Three charges in a plane: a lower bound from the local energy, built term by term

Particles 1, 2 and 3 move in the xy plane with masses 1, 10 and 0.5 and charges −1, −1 and 1.5, and their centre of mass is at rest. The distances of 1 and 2 from 3 are a and b, and from each other u. Throughout, ∇² stands for Σ∇ᵢ²/mᵢ and ∇f·∇g for Σ∇ᵢf·∇ᵢg/mᵢ, summed over the moving particles. E is the ground-state energy. In units with ħ = 1, in which the Coulomb energy of unit charges at unit distance is 1,
  H = −∇²/2 + V, with V = −3/(2a) − 3/(2b) + 1/u.
A large variational calculation gives E ≈ −2.6571 (computed), and the continuum starts at −15/7. The task is to prove a lower bound without a basis set.

The configurations are |a − b| ≤ u ≤ a + b. The cosines of the triangle's angles at 1, 2 and 3 are c₁ = (a² + u² − b²)/(2au), c₂ = (b² + u² − a²)/(2bu) and c = (a² + b² − u²)/(2ab). The lowest state is unique and has no nodes, so it is a function of a, b and u. With Δ = ∇²,
  |∇a|² = 3, |∇b|² = 21/10, |∇u|² = 11/10, ∇a·∇b = 2c, ∇a·∇u = c₁, ∇b·∇u = c₂/10, Δa = 3/a, Δb = 21/(10b), Δu = 11/(10u).

The local energy of φ = exp(−S) is
  W = Hφ/φ = V + ΔS/2 − |∇S|²/2.
For any state ψ of this form, integration by parts gives ⟨ψ|H − W|ψ⟩ = ∫|∇ψ − ψ∇φ/φ|²/2 ≥ 0, so E ≥ inf W (Barta's inequality). Here S must be finite inside the region. It may have cusps, but no kink across a surface, which would add a delta function to W. W is concave in the coefficients of S, so optimizing them is a convex problem with one constraint for each configuration, and only a few constraints are active. Adding a multiple of f to S changes W at the rate Δf/2 − ∇S·∇f. It can raise the best bound by at most its coefficient times the sum of these rates, weighted by the active constraints' Lagrange multipliers. Limits are for ε → 0⁺. Where W diverges, the constraint is that its leading coefficient is not negative, and the rates are those of that coefficient. The rates use the printed coefficients. Multipliers and optimized values are only computed. The multipliers add up to 1, apart from those where W diverges, and negligible ones are left out. “Proved” means that W ≥ the bound, with its denominators cleared, was verified rigorously for all configurations by Bernstein subdivision. Proved bounds are rounded down, and the gaps and their percentages come from the bounds and E as printed.

Start with S = αa + βb + γu, for which
  W = 3(α − 1)/(2a) + 3(7β − 10)/(20b) + (11γ + 20)/(20u) − 3α²/2 − 21β²/20 − 11γ²/20 − 2αβc − αγc₁ − βγc₂/10.
With γ = 0, β = 1.43 and α = 1, E ≥ −6.6 is proved, which leaves a gap of 3.9 to the computed E.
At the optimum, the active constraints are:
  (1) a = 1/ε + 1, b = 1, u = 1/ε (particle 1 far away, in line on the same side of 3): W → −1.5α² − 2αβ − αγ − 1.05β² + 0.1βγ − 0.55γ² + 1.05β − 1.5, multiplier 0.5
  (2) a = 1, b = 1/ε + 1, u = 1/ε (particle 2 far away, in line on the same side of 3): W → −1.5α² − 2αβ + αγ − 1.05β² − 0.1βγ − 0.55γ² + 1.5α − 1.5, multiplier 0.5
  (3) a = 1 + ε, b = ε, u = 1 (particle 2 at 3, in line on the same side of 3): εW → 1.05β − 1.5, multiplier 4.3
  (4) a = ε, b = 1 + ε, u = 1 (particle 1 at 3, in line on the same side of 3): εW → 3α/2 − 3/2, multiplier 3.4
Constraint (1) lies on a = 1/ε + ℓ, b = ℓ, u = 1/ε for some ℓ, where
  W → 3(7β − 10)/(20ℓ) − 3(α + 2β/3 + γ/3)²/2 − 23(β − γ)²/60.

Each new term comes from a scan of simple ones, with constants sized from the variational wave function. Every candidate in turn is added, with all the coefficients roughly optimized, and one is picked by how much of the gap it closes, with a penalty for a long Δf. The other candidates shown are sampled afterwards, favouring those that gain, but leaving out any that beat it or nearly tie. Pairs of the candidates shown are tried too, though some may be skipped. A pair is kept only if it looks clearly better than those tried that include the term picked and have no tiny coefficient. The search also tries dropping a term that it added earlier, or changing any constant in it. These tries are reported only when they are adopted.

Round 1. About 190 candidates are tried for a term δf, including these:
  f = b(u − a)/(1 + a + u).
  f = ab/(a + b), Δf = (21a⁴ + 19a³b + 10ab³ − 40abu² + 30b⁴)/(10ab(a + b)³).
  f = (b − u)²/(1 + b + u), Δf = 21(b − u)/(5b(1 + b + u)) − 11(b − u)/(5u(1 + b + u)) + 2(16 − c₂)/(5(1 + b + u)) − 21(b − u)²/(10b(1 + b + u)²) − 11(b − u)²/(10u(1 + b + u)²) − 4(b − u)/(1 + b + u)² + 2(16 + c₂)(b − u)²/(5(1 + b + u)³).
  f = a(b − u)/(1 + b + u).
Two more from the sample are left out, because their weighted sums of rates are unreliable.
With all the coefficients optimized again:
  f | rates at (1), (2), (3), (4) | weighted sum | best δ | bound
  b(u − a)/(1 + a + u) | 0, 3.7, 0, −1.1 | −1.9 | no gain (meaning under about 1% of what is left to gain)
  ab/(a + b) | −4.0, −4.4, 1.1, 1.5 | 5.6 | 0.17 | −5.7
  (b − u)²/(1 + b + u) | 11.0, 0, −1.31, 0 | −0.13 | no gain
  a(b − u)/(1 + b + u) | −2.0, 0, 0.79, 0 | 2.4 | no gain
Keep ab/(a + b), so that S = αa + βb + γu + δab/(a + b).
With δ = 0.17, γ = 0.08, β = 1.26 and α = 0.85, E ≥ −5.8 is proved, which leaves a gap of 3.1.
At the optimum, the active constraints are:
  (1) a = 1/ε² + 1/ε, b = 1/ε, u = 1/ε² (both far away, in line on the same side of 3): W → −1.5α² − 2αβ − αγ − 2αδ − 1.05β² + 0.1βγ − 2.1βδ − 0.55γ² + 0.1γδ − 1.05δ², multiplier 0.78
  (2) a = 1/ε, b = 1/ε² + 1/ε, u = 1/ε² (both far away, in line on the same side of 3): W → −1.5α² − 2αβ + αγ − 3αδ − 1.05β² − 0.1βγ − 2βδ − 0.55γ² + γδ − 1.5δ², multiplier 0.22
  (3) a = 1 + ε, b = ε, u = 1 (particle 2 at 3, in line on the same side of 3): εW → 1.05β + 1.05δ − 1.5, multiplier 3.4
  (4) a = 0.284ε, b = ε, u = 1.284ε (both at 3, in line on opposite sides of 3): the coefficient of 1/ε in W, multiplier 1

Round 2. About 190 candidates are tried for a term ηf, including these:
  f = (u − a)³/(0.3 + b)², Δf = −9(u − a)²/(a(0.3 + b)²) + 33(u − a)²/(10u(0.3 + b)²) + 3(41 − 20c₁)(u − a)/(5(0.3 + b)²) − 21(u − a)³/(5b(0.3 + b)³) + 6(20c − c₂)(u − a)²/(5(0.3 + b)³) + 63(u − a)³/(5(0.3 + b)⁴).
  f = ln(0.2 + a + b − u), Δf = 3/(a(0.2 + a + b − u)) + 21/(10b(0.2 + a + b − u)) − 11/(10u(0.2 + a + b − u)) − (31 + 20c − 10c₁ − c₂)/(5(0.2 + a + b − u)²).
  f = ln(0.5 + a + b), Δf = 3/(a(0.5 + a + b)) + 21/(10b(0.5 + a + b)) − (51 + 40c)/(10(0.5 + a + b)²).
  f = 1/(0.5 + a + b), Δf = −3/(a(0.5 + a + b)²) − 21/(10b(0.5 + a + b)²) + (51 + 40c)/(5(0.5 + a + b)³).
  f = ln(1 + a + u), Δf = 3/(a(1 + a + u)) + 11/(10u(1 + a + u)) − (41 + 20c₁)/(10(1 + a + u)²).
With all the coefficients optimized again:
  f | rates at (1), (2), (3), (4) | weighted sum | best η | bound
  (u − a)³/(0.3 + b)² | 4.7, 28, 0, 0 | 9.8 | 0.0077 | −5.6
  ln(0.2 + a + b − u) | 0, 0, 5.3, 30 | 48 | 0.025 | −5.6
  ln(0.5 + a + b) | 0, 0, 0.7, 13 | 15 | 0.28 | −4.5
  1/(0.5 + a + b) | 0, 0, −0.47, −25 | −27 | −0.18 | −4.6
  ln(1 + a + u) | 0, 0, 0, 5.7 | 5.7 | 0.65 | −4.7
Keep ln(0.5 + a + b), so that S = αa + βb + γu + δab/(a + b) + η ln(0.5 + a + b).
With η = 0.3, δ = 0.8, γ = 0.7, β = 0.87 and α = 0.32, E ≥ −4.53 is proved, which leaves a gap of 1.9.
At the optimum, the active constraints are:
  (1) a = 1.16, b = 0.21, u = 0.95 (in line on the same side of 3): multiplier 0.6
  (2) a = 0.17, b = 1.03, u = 0.86 (in line on the same side of 3): multiplier 0.33
  (3) a = 0.1, b = 0.12, u = 0.22 (in line on opposite sides of 3): multiplier 0.07

Round 3. About 180 candidates are tried for a term ζf, including these:
  f = u²/(1 + a + b + u), Δf = 22/(5(1 + a + b + u)) − 3u²/(a(1 + a + b + u)²) − 21u²/(10b(1 + a + b + u)²) − u(55 + 40c₁ + 4c₂)/(10(1 + a + b + u)²) + 2u²(31 + 20c + 10c₁ + c₂)/(5(1 + a + b + u)³).
  f = (a − b)²/(0.5 + u), Δf = 6(a − b)/(a(0.5 + u)) − 21(a − b)/(5b(0.5 + u)) + (51 − 40c)/(5(0.5 + u)) − 11(a − b)²/(10u(0.5 + u)²) + 2(a − b)(c₂ − 10c₁)/(5(0.5 + u)²) + 11(a − b)²/(5(0.5 + u)³).
  f = b²/(1 + a + u), Δf = 42/(5(1 + a + u)) − 3b²/(a(1 + a + u)²) − 11b²/(10u(1 + a + u)²) − 2b(20c + c₂)/(5(1 + a + u)²) + b²(41 + 20c₁)/(5(1 + a + u)³).
  f = ab/(a + b + u), Δf = (a⁴ − 2a³b + 21a³u + 40a²u² − 20ab³ − 40abu² + 10b⁴ + 30b³u + 40b²u² − 20u⁴)/(10abu(a + b + u)²).
With all the coefficients optimized again:
  f | rates at (1), (2), (3) | weighted sum | best ζ | bound
  u²/(1 + a + b + u) | 0.30, 0.90, 0.030 | 0.48 | 1.4 | −4.06
  (a − b)²/(0.5 + u) | −6.0, −9.8, 12 | −6.0 | −0.22 | −3.49
  b²/(1 + a + u) | 0.72, −4.5, 3.1 | −0.84 | −0.22 | −4.42
  ab/(a + b + u) | 0.16, 1.7, −1.0 | 0.59 | 2.3 | −3.84
Keep (a − b)²/(0.5 + u), so that S = αa + βb + γu + δab/(a + b) + η ln(0.5 + a + b) + ζ(a − b)²/(0.5 + u).
With ζ = −0.22, η = 0.16, δ = 0.06, γ = 0.3, β = 1.1 and α = 0.62, E ≥ −3.5 is proved, which leaves a gap of 0.84.
At the optimum, the active constraints are:
  (1) a = 0.81, b = 0.24, u = 0.69 (52° apart as seen from 3): multiplier 0.69
  (2) a = 0.24, b = 0.53, u = 0.53 (77° apart as seen from 3): multiplier 0.24
  (3) a = 1/ε² + 1/ε, b = 1/ε, u = 1/ε² (both far away, in line on the same side of 3): multiplier 0.07
  (4) a = ε², b = ε + ε², u = ε (both at 3, in line on the same side of 3): ε²W → 3α/2 + 3δ/2 + 3η − 3/2, multiplier 0.54

Round 4. The term ab/(a + b) now adds little, as the others alone can reach −3.50.
Drop it, so that S = αa + βb + γu + η ln(0.5 + a + b) + ζ(a − b)²/(0.5 + u).
With ζ = −0.23, η = 0.2, γ = 0.4, β = 1.1 and α = 0.6, E ≥ −3.52 is proved, which leaves a gap of 0.86.
At the optimum, the active constraints are:
  (1) a = 0.83, b = 0.27, u = 0.7 (53° apart as seen from 3): multiplier 0.82
  (2) a = 0.25, b = 0.59, u = 0.56 (71° apart as seen from 3): multiplier 0.18
  (3) a = ε², b = ε + ε², u = ε (both at 3, in line on the same side of 3): ε²W → 3α/2 + 3η − 3/2, multiplier 0.73

Round 5. About 180 candidates are tried for a term δf, including these:
  f = u²/(1 + u), Δf = 22/(5(1 + u)) − 11u/(2(1 + u)²) + 11u²/(5(1 + u)³).
  f = (a − b)³/(1 + u)², Δf = 9(a − b)²/(a(1 + u)²) − 63(a − b)²/(10b(1 + u)²) + 3(51 − 40c)(a − b)/(5(1 + u)²) − 11(a − b)³/(5u(1 + u)³) + 6(a − b)²(c₂ − 10c₁)/(5(1 + u)³) + 33(a − b)³/(5(1 + u)⁴).
  f = ab/(a + b).
  f = u²/(a + b), Δf = 22/(5(a + b)) − 3u²/(a(a + b)²) − 21u²/(10b(a + b)²) − 2u(10c₁ + c₂)/(5(a + b)²) + u²(51 + 40c)/(5(a + b)³).
  f = (u − a)²/(3 + a + u)², Δf = −6(u − a)/(a(3 + a + u)²) + 11(u − a)/(5u(3 + a + u)²) + (41 − 20c₁)/(5(3 + a + u)²) − 6(u − a)²/(a(3 + a + u)³) − 11(u − a)²/(5u(3 + a + u)³) + 76(u − a)/(5(3 + a + u)³) + 3(41 + 20c₁)(u − a)²/(5(3 + a + u)⁴).
With all the coefficients optimized again:
  f | rates at (1), (2), (3) | weighted sum | best δ | bound
  u²/(1 + u) | 0.13, 0.48, 0 | 0.19 | 1.7 | −3.23
  (a − b)³/(1 + u)² | 0.55, −1.1, 0 | 0.25 | no gain
  ab/(a + b) | −0.81, −0.50, 1.5 | 0.34 | 0.059 | −3.49
  u²/(a + b) | 3.2, 4.2, −1.5 | 2.3 | 0.11 | −3.31
  (u − a)²/(3 + a + u)² | 0.076, 0.21, 0 | 0.10 | 0.29 | −3.48
Keep u²/(1 + u), so that S = αa + βb + γu + η ln(0.5 + a + b) + ζ(a − b)²/(0.5 + u) + δu²/(1 + u).
With δ = 1.7, ζ = −0.26, η = 0.23, γ = −0.9, β = 1.02 and α = 0.58, E ≥ −3.27 is proved, which leaves a gap of 0.61.
At the optimum, the active constraints are:
  (1) a = 3.29, b = 0.63, u = 2.94 (52° apart as seen from 3): multiplier 0.45
  (2) a = 0.59, b = 0.19, u = 0.56 (72° apart as seen from 3): multiplier 0.33
  (3) a = 0.16, b = 0.37, u = 0.35 (70° apart as seen from 3): multiplier 0.2
  (4) a = 0.07, b = 0.31, u = 0.24 (in line on the same side of 3): multiplier 0.02

Round 6. About 180 candidates are tried for a term κf, including these:
  f = ln(0.3 − a + b + u), Δf = −3/(a(0.3 − a + b + u)) + 21/(10b(0.3 − a + b + u)) + 11/(10u(0.3 − a + b + u)) − (31 − 20c − 10c₁ + c₂)/(5(0.3 − a + b + u)²).
  f = ln(1 + u), Δf = 11/(10u(1 + u)²).
  f = ln(10 + a + b + u), Δf = 3/(a(10 + a + b + u)) + 21/(10b(10 + a + b + u)) + 11/(10u(10 + a + b + u)) − (31 + 20c + 10c₁ + c₂)/(5(10 + a + b + u)²).
  f = (u − a)²/(0.3 + b), Δf = −6(u − a)/(a(0.3 + b)) + 11(u − a)/(5u(0.3 + b)) + (41 − 20c₁)/(5(0.3 + b)) − 21(u − a)²/(10b(0.3 + b)²) + 2(20c − c₂)(u − a)/(5(0.3 + b)²) + 21(u − a)²/(5(0.3 + b)³).
  f = ln(1 + a + b + u), Δf = 3/(a(1 + a + b + u)) + 21/(10b(1 + a + b + u)) + 11/(10u(1 + a + b + u)) − (31 + 20c + 10c₁ + c₂)/(5(1 + a + b + u)²).
  f = (b − u)²/(1 + b + u).
With all the coefficients optimized again:
  f | rates at (1), (2), (3), (4) | weighted sum | best κ | bound
  ln(0.3 − a + b + u) | −1.9, −1.3, −8.4, −21 | −3.4 | −0.0038 | −3.22
  ln(1 + u) | −0.26, −0.037, 0.81, 2.5 | 0.083 | 0.69 | −3.22
  ln(10 + a + b + u) | −0.34, 0.17, 0.63, 1.7 | 0.063 | 1.9 | −3.20
  (u − a)²/(0.3 + b) | 0.29, 4.3, 4.1, 5.2 | 2.5 | 0.026 | −3.20
  ln(1 + a + b + u) | −0.78, 0.16, 2.7, 9.8 | 0.44 | 0.83 | −3.00
  (b − u)²/(1 + b + u) | 2.6, 1.2, 1.7, 1.5 | 1.9 | 0.033 | −3.19
Keep ln(1 + a + b + u), so that S = αa + βb + γu + η ln(0.5 + a + b) + ζ(a − b)²/(0.5 + u) + δu²/(1 + u) + κ ln(1 + a + b + u).
With κ = 0.9, δ = 2.4, ζ = −0.25, η = −0.2, γ = −1.8, β = 1 and α = 0.502, E ≥ −3.02 is proved, which leaves a gap of 0.36.

In all, S = 0.502a + b − 1.8u − 0.2 ln(0.5 + a + b) − 0.25(a − b)²/(0.5 + u) + 2.4u²/(1 + u) + 0.9 ln(1 + a + b + u)
gives E ≥ −3.02. The gap is 9.2% of the first one, and 71% of the binding energy. Optimized, all the terms give −3.00, and leaving out one that was added earlier would give:
  without ln(0.5 + a + b): −3.08
  without (a − b)²/(0.5 + u): −6.5
  without u²/(1 + u): −3.49